3-state Potts model on the stretched diamond lattice, with J₁, J₂, J₃ and J₄

The infinite stretched diamond lattice has sites (0,0,0), (1,1,1), repeated with periods (2,2,0), (2,−2,0) and (2,0,2), with metric R² = x² + y² + 3z². Each site has one of 3 colours s, and H = Σ J δ(sᵢ, sⱼ), counting each pair once, with couplings labelled by symmetry class.

class | R² | example | pairs per site
1 | 5 | (0,0,0) to (1,1,1) | 2
2 | 8 | (0,0,0) to (2,2,0) | 2
3 | 13 | (0,0,0) to (−3,1,1) | 4
4 | 16 | (0,0,0) to (2,0,2), Δz = ±2 | 4

Bound the ground-state energy per site, E₀, for (J₁, J₂, J₃, J₄) = (3, 2, 1, 1), (−12, 7, 2, 5) and (3, −1, −2, 2).

With spatial averages P = ⟨δ(sᵢ, sⱼ)⟩, the energy per site is E = 2J₁P₁ + 2J₂P₂ + 4J₃P₃ + 4J₄P₄. An inequality that holds in every state of a small cluster can be averaged over all the cluster's symmetry images. That makes it a linear constraint on these moments in any configuration, periodic or not. Below, a, b, c, … are the values on a cluster's sites, in order, and brackets give the classes of their pairs. Each step adds a constraint that the last optimum violates, and minimizes E again. The steps were picked from a wider search, with the final certificate known.

For (3, 2, 1, 1), E = 6P₁ + 4P₂ + 4P₃ + 4P₄. Term by term, E ≥ 0 at the moments (P₁, P₂, P₃, P₄) = (0, 0, 0, 0).
On the tetrahedron a (0,0,0), b (2,2,0), c (3,−1,1), d (1,1,1) [ad, bd in class 1; ab, cd in 2; ac, bc in 3], unit weights give ⟨Σ N²⟩ = 4 + 4P₁ + 4P₂ + 4P₃ ≥ 4+1+1, or L₁ = −1 + 2P₁ + 2P₂ + 2P₃ ≥ 0. Here N is the total weight of the sites of one colour, and 3 integers with a given sum have the least Σ N² when as equal as possible. It was −1 at the last optimum; now linear programming gives E ≥ 2 at (0, 0, 1/2, 0).
On the tetrahedron a (0,0,0), b (2,2,0), c (1,1,1), d (2,0,2) [ac, bc, cd in 1; ab in 2; ad, bd in 4], unit weights give ⟨Σ N²⟩ = 4 + 6P₁ + 2P₂ + 4P₄ ≥ 4+1+1, or L₂ = −1 + 3P₁ + P₂ + 2P₄ ≥ 0. It was −1; now E ≥ 5/2 at (1/4, 1/4, 0, 0).
On the tetrahedron a (3,1,−1), b (2,−2,0), c (0,0,0), d (1,1,1) [cd in 1; bc in 2; ab, ac, bd in 3; ad in 4], unit weights give ⟨Σ N²⟩ = 4 + 2P₁ + 2P₂ + 6P₃ + 2P₄ ≥ 4+1+1, or L₃ = −1 + P₁ + P₂ + 3P₃ + P₄ ≥ 0. It was −1/2; now E ≥ 20/7 at (2/7, 0, 3/14, 1/14).
On the tetrahedron a (0,0,0), b (−2,2,0), c (−2,0,2), d (0,2,2) [ab, cd in 2; ac, ad, bc, bd in 4], unit weights give ⟨Σ N²⟩ = 4 + 4P₂ + 8P₄ ≥ 4+1+1, or L₄ = −1 + 2P₂ + 4P₄ ≥ 0. It was −5/7; now E ≥ 3 at (1/6, 1/6, 1/6, 1/6).
On a (0,0,0), b (−1,−1,1), c (1,1,1), d (2,0,2), e (0,2,2) [ab, ac, cd, ce in 1; bc, de in 2; bd, be in 3; ad, ae in 4], unit weights give ⟨Σ N²⟩ = 5 + 8P₁ + 4P₂ + 4P₃ + 4P₄ ≥ 4+4+1, or L₅ = −1 + 2P₁ + P₂ + P₃ + P₄ ≥ 0. It was −1/6; now E ≥ 24/7 at (2/7, 1/14, 1/7, 3/14).
On a (0,0,0), b (−2,2,0), c (1,1,1), d (−2,0,2), e (0,2,2) [ac, ce in 1; ab, de in 2; bc, cd in 3; ad, ae, bd, be in 4], unit weights give ⟨Σ N²⟩ = 5 + 4P₁ + 4P₂ + 4P₃ + 8P₄ ≥ 4+4+1, or L₆ = −1 + P₁ + P₂ + P₃ + 2P₄ ≥ 0. It was −1/14; now E ≥ 7/2 at (1/4, 0, 1/4, 1/4).
The certificate is E − 7/2 = (1/2)L₁ + 2L₅ + L₆, in which no term is negative. From above, a search of periodic cells suggests colour 1 where 3y + 2z ≡ 0, 2, 5, 9 mod 12; colour 2 for 3, 4, 6, 7; otherwise colour 3 (12-site cell). Per cell 6 of 24, 0 of 24, 12 of 48 and 12 of 48 pairs are alike, which matches the optimum, so E₀ = 7/2.
Relative to the ordering energy (a uniformly random configuration’s energy minus this one’s), 6 − 7/2 = 5/2, the gap went 140%, 60%, 40%, 26%, 20%, 2.9%, 0, and dropping one constraint reopens it to 2.9% (L₁), 15% (L₅) or 2.9% (L₆). For general couplings the multipliers are (2J₂ + 2J₃ − J₁ − 2J₄)/2 on L₁, J₂ − 2J₃ on L₄, 2J₁ − 4J₃ on L₅ and 6J₃ + 2J₄ − J₁ − 2J₂ on L₆. Varying J₃ alone, the proof holds for 5/6 ≤ J₃ ≤ 1.

For (−12, 7, 2, 5), E = −24P₁ + 14P₂ + 8P₃ + 20P₄. With L₁ to L₆, E ≥ −19 at (1, 0, 0, 1/4).
On (0,0,0), (2,2,0), (1,1,1) [ac, bc in 1; ab in 2], weights 1, 1, −1 give ⟨Σ N²⟩ = 3 − 4P₁ + 2P₂ ≥ 1, or L₇ = 1 − 2P₁ + P₂ ≥ 0. It was −1; now E ≥ −11 at (3/4, 1/2, 0, 0).
On the sites of L₂, weights 1, 1, −1, 1 give ⟨Σ N²⟩ = 4 − 6P₁ + 2P₂ + 4P₄ ≥ 1+1, or L₈ = 1 − 3P₁ + P₂ + 2P₄ ≥ 0. It was −3/4; now E ≥ −19/3 at (1/2, 0, 1/12, 1/4).
On a (0,0,0), b (−2,2,0), c (1,1,1), d (−1,3,1), e (−2,0,2) [ac, bd in 1; ab, cd in 2; ad, bc, ce, de in 3; ae, be in 4], unit weights give ⟨Σ N²⟩ = 5 + 4P₁ + 4P₂ + 8P₃ + 4P₄ ≥ 4+4+1, or L₉ = −1 + P₁ + P₂ + 2P₃ + P₄ ≥ 0. It was −1/12; now E ≥ −6 at (4/7, 1/7, 0, 2/7).
The certificate is E + 6 = 2L₇ + 8L₈ + 4L₉. Take colour 1 where 5x + y + 3z ≡ 0, 1, 4, 21 mod 24; colour 2 for 5, 8, 9, 12; otherwise colour 3 (12-site cell). Per cell 12 of 24, 0 of 24, 6 of 48 and 12 of 48 pairs are alike, and the moments are (1/2, 0, 1/8, 1/4), so E₀ = −6.
Relative to the ordering energy, 6 + 6 = 12, the gap went 108%, 42%, 2.8%, 0, and dropping one constraint reopens it to 3.3% (L₇), 42% (L₈) or 2.8% (L₉). The simpler choice of colour 1 where x − y ≡ 0 mod 3; colour 2 for 1; otherwise colour 3 (6-site cell) has moments (1/2, 1/2, 0, 0), so the certificate's nonzero term is L₇ = 1/2, and it lies 2·(1/2) = 1 above the lower bound.

For (3, −1, −2, 2), E = 6P₁ − 2P₂ − 8P₃ + 8P₄. With L₁ to L₉, E ≥ −10 at (0, 1, 1, 0).
On (0,0,0), (−3,1,1), (0,2,2) [ab, bc in 3; ac in 4], weights 1, −1, 1 give ⟨Σ N²⟩ = 3 − 4P₃ + 2P₄ ≥ 1, or L₁₀ = 1 − 2P₃ + P₄ ≥ 0. It was −1; now E ≥ −6 at (0, 1, 1/2, 0).
On (0,0,0), (−2,2,0), (1,1,1) [ac in 1; ab in 2; bc in 3], weights 1, −1, 1 give ⟨Σ N²⟩ = 3 + 2P₁ − 2P₂ − 2P₃ ≥ 1, or L₁₁ = 1 + P₁ − P₂ − P₃ ≥ 0. It was −1/2; now E ≥ −9/2 at (1/8, 5/8, 1/2, 0).
On a (0,0,0), b (2,2,0), c (1,1,1), d (2,0,2), e (0,2,2) [ac, bc, cd, ce in 1; ab, de in 2; ad, ae, bd, be in 4], unit weights give ⟨Σ N²⟩ = 5 + 8P₁ + 4P₂ + 8P₄ ≥ 4+4+1, or L₁₂ = −1 + 2P₁ + P₂ + 2P₄ ≥ 0. It was −1/8; now E ≥ −13/3 at (1/6, 2/3, 1/2, 0).
On a (1,−1,−1), b (0,0,0), c (2,2,0), d (1,1,1), e (2,0,2), with [ab] for δ(a, b), add these lines, whose means follow the arrows:
  2[ab] + [bd] + [de] − [cd] → 3P₁
  −[bc] → −P₂
  −2[ac] → −2P₃
  2[ad] + [be] + [ce] → 4P₄
Over 3⁵ states the least sum is −1, so L₁₃ = 1 + 3P₁ − P₂ − 2P₃ + 4P₄ ≥ 0. It was −1/6; now E ≥ −62/15 at (2/15, 3/5, 8/15, 1/15).
On a (1,−1,−1), b (−1,1,−1), c (0,0,0), d (2,2,0), e (−1,−1,1), f (1,1,1), g (2,0,2), k (0,2,2), add:
  8[cf] + 5([ac] + [bc] + [fg] + [fk]) − 2([ce] + [df]) → 24P₁
  2([ab] + [gk]) − 2([cd] + [ef]) → 0, in class 2
  −3([ad] + [bd] + [eg] + [ek]) → −12P₃
  5([af] + [bf] + [cg] + [ck]) + 4([ae] + [be] + [dg] + [dk]) → 36P₄
Over 3⁸ states the least sum is 0, so L₁₄ = 2P₁ − P₃ + 3P₄ ≥ 0. It was −1/15; now E ≥ −4 at (1/9, 5/9, 5/9, 1/9).
The certificate is E + 4 = 2L₁₀ + 2L₁₁ + 2L₁₄. Take colour 1 at (0,0,0), (−1,1,3); colour 2 at (0,4,0), (1,3,3); otherwise colour 3, with periods (2,−2,0), (4,4,0), (2,2,4) (8-site cell). Per cell 4 of 16, 12 of 16, 16 of 32 and 0 of 32 pairs are alike, and the moments are (1/4, 3/4, 1/2, 0), so E₀ = −4.
Relative to the ordering energy, 4/3 + 4 = 16/3, the gap went 113%, 38%, 9.4%, 6.3%, 2.5%, 0, and dropping one constraint reopens it to 38% (L₁₀), 13% (L₁₁) or 2.5% (L₁₄). The simpler choice of colour 1 where 2x + y ≡ 0, 5 mod 6; colour 2 for 3, 4; otherwise colour 3 (6-site cell) has moments (1/4, 1/2, 1/2, 0), so the certificate's nonzero term is L₁₁ = 1/4, and it lies 2·(1/4) = 1/2 above the lower bound.

The searches whose results were kept took 0.3 s.